One electron on the bare nuclei of C₅H₃NOS (SMILES O=C=Nc1cccs1)

The 11 nuclei of C₅H₃NOS are fixed by this idealized Z-matrix, in bohr and degrees:
O1
C2 O1 2.2
N3 C2 2.2 O1 180
C4 N3 2.55 C2 113
C5 C4 2.6 N3 132 C2 −45
C6 C5 2.7 C4 113 N3 180
C7 C6 2.6 C5 112 C4 0
S8 C7 3.25 C6 112 C5 0
H9 C5 2.05 C4 123 N3 0
H10 C6 2.05 C5 125 C4 180
H11 C7 2.05 C6 128 C5 180
One nonrelativistic electron in ℝ³ has H = −½Δ − Σ Zᵢ/rᵢ in atomic units. We enclose the deepest levels of this ion, C₅H₃NOS⁶³⁺.

Bounds are rounded outwards (lower ones down, upper ones up). Percentages come from the printed numbers.

Near a nucleus Z, the other 10 attract by Φ + U₁ + U₂ + …, where the multipole Uₗ has the angular mean square (Mₗrˡ)²/(2l+1), so M₁ is the field. Its 1s level should be near e = −Z²/2 − Φ. Distances are shown rounded, but all sums use them unrounded.
S8: Φ = 8/8.64 + 6/6.70 + 7/4.98 + 6/3.27 + 2×6/4.86 + 6/3.25 + 1/6.83 + 1/6.84 + 1/4.63 ≈ 9.885, so e ≈ −137.885. The fields, 0.57 from C7, 0.56 from C4, 0.28 from N3, 0.25 from C5 and 6 more, combine to M₁ = 1.57; M₂ = 0.278 and M₃ = 0.088.

Cutting space into disjoint balls and their exterior, with Neumann conditions, lowers every level. For a nucleus alone in a ball of radius d, the slopes of hydrogen's regular s and p solutions at Zd give floors, in units of Z²: S (d = 0.9) has its first two levels above −0.501×256 and −0.127×256; O (d = 0.7) has no level under −0.503×64; N (d = 0.7) has no level under −0.508×49; C (d = 0.7) has no level under −0.522×36; H (d = 0.6) has no level under −2.557. In S8's ball the others attract by at most Σ Z/(distance − 0.9) ≈ 8/7.74 + 6/5.80 + 7/4.08 + 6/2.37 + 2×6/3.96 + 6/2.35 + 1/5.93 + 1/5.94 + 1/3.73, which rounds up to 12.6. The exterior's potential is harmonic, so it is lowest on some ball's surface. For each ball, here are that attraction, the floors under its first two levels, and the floor under the potential on its surface.
ball | others | first | second | surface
O1 | 11.8 | −44.0 | – | −23.3
C2 | 17.9 | −36.7 | – | −26.5
N3 | 17.0 | −41.9 | – | −27.0
C4 | 20.3 | −39.1 | – | −28.9
C5 | 17.2 | −36.0 | – | −25.8
C6 | 15.9 | −34.7 | – | −24.5
C7 | 16.5 | −35.3 | – | −25.1
S8 | 12.6 | −140.9 | −45.2 | −30.4
H9 (the worst H) | 15.6 | −18.2 | – | −17.3
So at most one level lies under ρ = −45.2, set by S8's second level, and the ground energy is at least −140.9, against −2048 for the united atom. The balls tried give no ρ a full hartree above the 1s levels of C, N and O, so those aren't enclosed.

With that count, Temple's lower bound lies about σ²/(−45.2 − e) under the energy of a trial function with variance σ². A plain 1s has σ² ≈ M₁²/Z² + 9M₂²/2Z⁴ + 45M₃²/Z⁶. The factor 1 + Σ Uₗ(1/(lZ²) + r/((l+1)Z)), over l ≤ L, cancels those multipoles and gains about 9M₁²/4Z⁴ + 15M₂²/2Z⁶ + 525M₃²/8Z⁸.
S8: σ² ≈ 1.57²/256 + 0.278²/14564 + 0.088²/372827 ≈ 0.0096, and with every remainder bounded it is at most 0.0097, costing 0.0097/92.7 = 0.00010. Polarizing gains 8.5×10⁻⁵ + 3.5×10⁻⁸ + 1.2×10⁻¹⁰, and leaves σ² ≤ 5.8×10⁻⁶, 7.4×10⁻⁸, 5.1×10⁻⁸ for L = 1, 2, 3.

Temple's and Ritz's bounds take 90 ms of interval arithmetic. The table has the level's enclosure without polarization, its widths before rounding as L grows, and the best enclosure.
level | near | L=0 | widths at L=1, 2, 3 | best | width/Φ
1 | S8 | [−137.88512, −137.88500] | 6×10⁻⁸, 7×10⁻¹⁰, 5×10⁻¹⁰ | [−137.885090625, −137.885090624] | 1×10⁻⁸%

To more digits S8's e is in [−137.8850063, −137.8850062], so level 1 lies between 8.43×10⁻⁵ and 8.45×10⁻⁵ below it. The balls' −140.9 was 2.2% too low.